Free energy of the spin-½ XXZ model on the rutile net with two types of bond at T = 12

The infinite rutile net has sites A to F in each cell (x,y,z). With a bare letter meaning cell 0, the bonds of type 1 are the translates of A–B(1,0,0), A–C(0,−1,0), A–D, A–D(0,0,−1), A–E, A–E(0,0,−1), B–F, B–F(0,0,−1), C–F and C–F(0,0,−1); those of type 2 are the translates of D–F(1,−1,0) and E–F. Each site has Pauli matrices X, Y, Z, and H is the sum of −XᵢXⱼ − YᵢYⱼ − 4 ZᵢZⱼ over bonds of type 1 and (1/2) XᵢXⱼ + (1/2) YᵢYⱼ + 2 ZᵢZⱼ over bonds of type 2. Bound f = −T ln tr e^(−H/T) per site.

Bounds are rounded outwards (lower ones down, upper ones up). Gaps and their scale Δ come from the printed numbers, and Δ is rounded up.

Cover the lattice with copies of a tile of N sites. The product of their Gibbs states gives Nf ≤ −T ln tr e^(−H_tile/T) + ⟨cut bonds⟩ (Gibbs–Bogoliubov).

The tile 1 = B, 2 = C, 3 = F, 4 = A(0,1,0), 5 = D(0,1,0), 6 = E(0,1,0) has the trace 2e^(5/3) + 2e^(1.04) + 2e^(1.04) + 2e^(1.02) + e^(1.01) + … ≈ 85.94, and the cut bonds average zero, so f ≤ −8.9072.

These are the bounds from the tiles found to keep the most squared coupling, with times that leave out that search.
N | bonds kept | f ≤ | time
6 | 5 of 12 | −8.9072 | 0.02 s
12 | 14 of 24 | −9.1617 | 2 s

Now order the sites by z, then y, then x, then letter. Give each a shield, a few earlier sites, and let h be its bonds to earlier sites. By strong subadditivity, f is at least the mean over sites of ⟨h⟩ − T[S(site and shield) − S(shield)]. Each term alone is at least −T ln λmax(R), where R is e^(−h/T) traced over the site.
A has the earlier neighbours C(0,−1,0), E(0,0,−1), D(0,0,−1), and R has eigenvalues 2.122 (×4), 2.192 (×2), 3.112 (×2). Its shield then grows by F(1,0,−1), F(1,−1,0).
B has the earlier neighbours A(−1,0,0), F(0,0,−1), and R has eigenvalues 2.000, 2.045, 2.479 (×2). Its shield then grows by A, D(0,1,−1), E(0,1,−1).
C has the earlier neighbour F(0,0,−1), and R = 2.122. Its shield then grows by D(0,1,−1), E(0,1,−1), B, F(1,1,−1).
D has the earlier neighbours A, F(1,−1,0), and R has eigenvalues 2.042 (×2), 2.256, 2.283. Its shield then grows by F(0,−1,0), C, B.
E has the earlier neighbour A, and R = 2.122. Its shield then grows by D, C, B, F(0,−1,0).
F has the earlier neighbours E, C, B, and R has eigenvalues 2.032 (×2), 2.077 (×2), 2.278 (×2), 2.759 (×2). Its shield then grows by D(−1,0,0), E(−1,0,0).
So −2 ln(3.112 × 2.479 × 2.122 × 2.283 × 2.122 × 2.759) gives f ≥ −10.78. The Markov entropy decomposition instead minimizes that mean over density matrices that agree wherever their images under H's symmetries overlap, with shields grown to k sites. Its gap to the best tiling's f ≤ −9.1617 is given relative to Δ = 1.43, the most that the best lower bound lets f lie below −T ln 2.
k | unknown averages | f ≥ | gap/Δ | time
1 | 36 | −10.4611 | 91% | 0.5 s
2 | 38 | −10.2662 | 77% | 0.4 s
3 | 87 | −10.0468 | 62% | 0.7 s
4 | 300 | −9.7998 | 45% | 1 s
5 | 1292 | −9.7380 | 40% | 9 s

These are some uncertified averages in the density matrices that attain those bounds.
average | k = 1 | k = 2 | k = 5
⟨XX⟩ on A, B(1,0,0) | 0.019 | 0.022 | 0.034
⟨ZZ⟩ on A, B(1,0,0) | 0.540 | 0.548 | 0.422
⟨XX⟩ on A, D | 0.021 | 0.034 | 0.042
⟨ZZ⟩ on A, D | 0.539 | 0.474 | 0.411
⟨XX⟩ on B, F | 0.020 | 0.016 | 0.042
⟨ZZ⟩ on B, F | 0.539 | 0.548 | 0.415
⟨XX⟩ on D, F(1,−1,0) | −0.020 | −0.029 | −0.030
⟨ZZ⟩ on D, F(1,−1,0) | −0.540 | −0.479 | −0.336
⟨ZZ⟩ on C(0,−1,0), E(0,0,−1) | 0.988 | 0.548 | 0.226

With translations as the only lattice symmetry, k = 3 gives −10.1814. For comparison, the high-temperature series −T ln 2 − (63/4)T⁻¹ + (13/2)T⁻² + (145/16)T⁻³ is no bound. It is set beside the bounds on f here.
T | k = 3 ≥ | tiles ≤ | series
48 | −33.684 | −33.487 | −33.596
24 | −17.470 | −17.064 | −17.280
12 | −10.047 | −9.161 | −9.580
6 | −7.619 | −5.801 | −6.561
3 | −7.348 | −4.907 | −6.272